Sharing out the kinetic energy in H₉⁸⁺ as a centred square prism

Nucleus 1 (charge 1) is at (0,0,0); nuclei 2–5 (charge 1) are at height z = 1.8, 2.1 from the z axis, at azimuths 0°, 90°, 180° and 270°; nuclei 6–9 (charge 1) are at height z = −1.8, 2.1 from the z axis, at azimuths 0°, 90°, 180° and 270°. They are held fixed. An electron in ℝ³, at distances r₁, …, r₉ from them, has H = −½Δ − 1/r₁ − … − 1/r₉ in atomic units. How well do fragments of fewer than 9 nuclei bound its ground energy E from below?

Bounds are rounded outwards (lower ones down, upper ones up). Gaps, and the percentages of them closed, come from the printed bounds.

The point group D₄h makes the sites within {2–9} equivalent. The distances are
site | to 1 | to 2–9
1 | – | 2.77 (×8)
2 | 2.77 | 2.97 (×2), 3.6, 4.2, 4.67 (×2), 5.53

If H is an average of Hamiltonians with charges on fewer sites, E is at least the average of their ground energies, since H's ground state is a trial state for each of these fragments. If each fragment's weight is shared among its images under D₄h, it's enough to match the total charges 1 on {1} and 8 on {2–9}. Single atoms do best with charge 9 each and the weights 1/9 and 8/9, which gives E ≥ −40.5. For more sites, a search with linear programs picks weights, and charges in steps of 0.5. Beyond pairs it skips some sets of sites, favouring the most spread out. Pairs are certified in spheroidal coordinates, larger fragments by Birman–Schwinger.

With nearest-neighbour pairs:
−½Δ − 3/r₁ − 8/r₂ (sites 2.77 apart) ≥ −33.09, weight 1/3
−½Δ − 8/r₂ ≥ −32, weight 2/3
The charges add up: (1/3)(3) = 1 on {1}; (1/3)(8) + (2/3)(8) = 8 on {2–9}. So E ≥ −(1/3)(33.09) − (2/3)(32) ≥ −32.37.

With all pairs:
−½Δ − 4.5/r₁ − 4.5/r₂ (sites 2.77 apart) ≥ −11.76, weight 2/9
−½Δ − 4.5/r₂ − 4.5/r₈ (sites 5.53 apart) ≥ −10.94, weight 7/9
The charges add up: (2/9)(4.5) = 1 on {1}; (2/9)(4.5) + (7/9)(9) = 8 on {2–9}. So E ≥ −(2/9)(11.76) − (7/9)(10.94) ≥ −11.13.

With triples:
−½Δ − 3/r₁ − 3/r₂ − 3/r₈ (sites 2.77, 2.77, 5.53 apart) ≥ −6.72, weight 1/3
−½Δ − 3/r₂ − 3/r₄ − 3/r₇ (sites 4.2, 4.67, 4.67 apart) ≥ −6.00, weight 2/3
The charges add up: (1/3)(3) = 1 on {1}; (1/3)(6) + (2/3)(9) = 8 on {2–9}. So E ≥ −(1/3)(6.72) − (2/3)(6.00) ≥ −6.24.

With quadruples:
−½Δ − 2.5/r₁ − 2.5/r₂ − 2.5/r₄ − 2.5/r₇ (sites 2.77, 2.77, 2.77, 4.2, 4.67, 4.67 apart) ≥ −5.94, weight 2/5
−½Δ − 2/r₂ − 2/r₄ − 2/r₇ − 2/r₉ (sites 4.2, 4.67, 4.67, 4.67, 4.67, 4.2 apart) ≥ −3.39, weight 1/2
−½Δ − 2.5/r₂ − 2.5/r₄ − 2.5/r₇ − 2.5/r₉ ≥ −4.89, weight 1/10
The charges add up: (2/5)(2.5) = 1 on {1}; (2/5)(7.5) + (1/2)(8) + (1/10)(10) = 8 on {2–9}. So E ≥ −(2/5)(5.94) − (1/2)(3.39) − (1/10)(4.89) ≥ −4.56.

All 9 nuclei together, with 17 Sturmian shells each, give −3.3899 ≤ E ≤ −3.3868 in 2.0 s. Gaps are measured from −3.3868.
fragments | site sets tried | lower | gap/(−E) | previous gap closed | added time
atoms | 2 | −40.5 | 1096% | – | –
nearest-neighbour pairs | 1 | −32.37 | 856% | 22% | 0.2 s
all pairs | 6 | −11.13 | 229% | 73% | 0.3 s
triples | 7 | −6.24 | 84% | 63% | 8.1 s
quadruples | 7 | −4.56 | 35% | 59% | 19 s

By weight, the chosen pairs are 4.92 apart, against 3.79 over all 36 pairs. Searching again without one pair and its equivalents takes −11.13 to −13.23 for {1,2} and −11.24 for {2,8}. The pair bound lets each fragment choose its own state, with these uncertified moments:
state | ⟨−½Δ⟩ | ⟨1/r⟩ at 1 | ⟨1/r⟩ at 2–9
{1,2}, charges 4.5, 4.5 | 10.1 | 2.43 | 2.43
{2,8}, charges 4.5, 4.5 | 10.1 | – | 2.34
all 9 | 0.57 | 1.04 | 0.365
On average they pay 10.1 of kinetic energy for 21.2 of attraction, where the real state pays 0.57 for 4.0.

The nuclei repel by at least 10.08, so the −6.24 from triples, unlike the atoms' bound, puts this geometry above −0.5, the energy of hydrogen and 8 distant bare nuclei.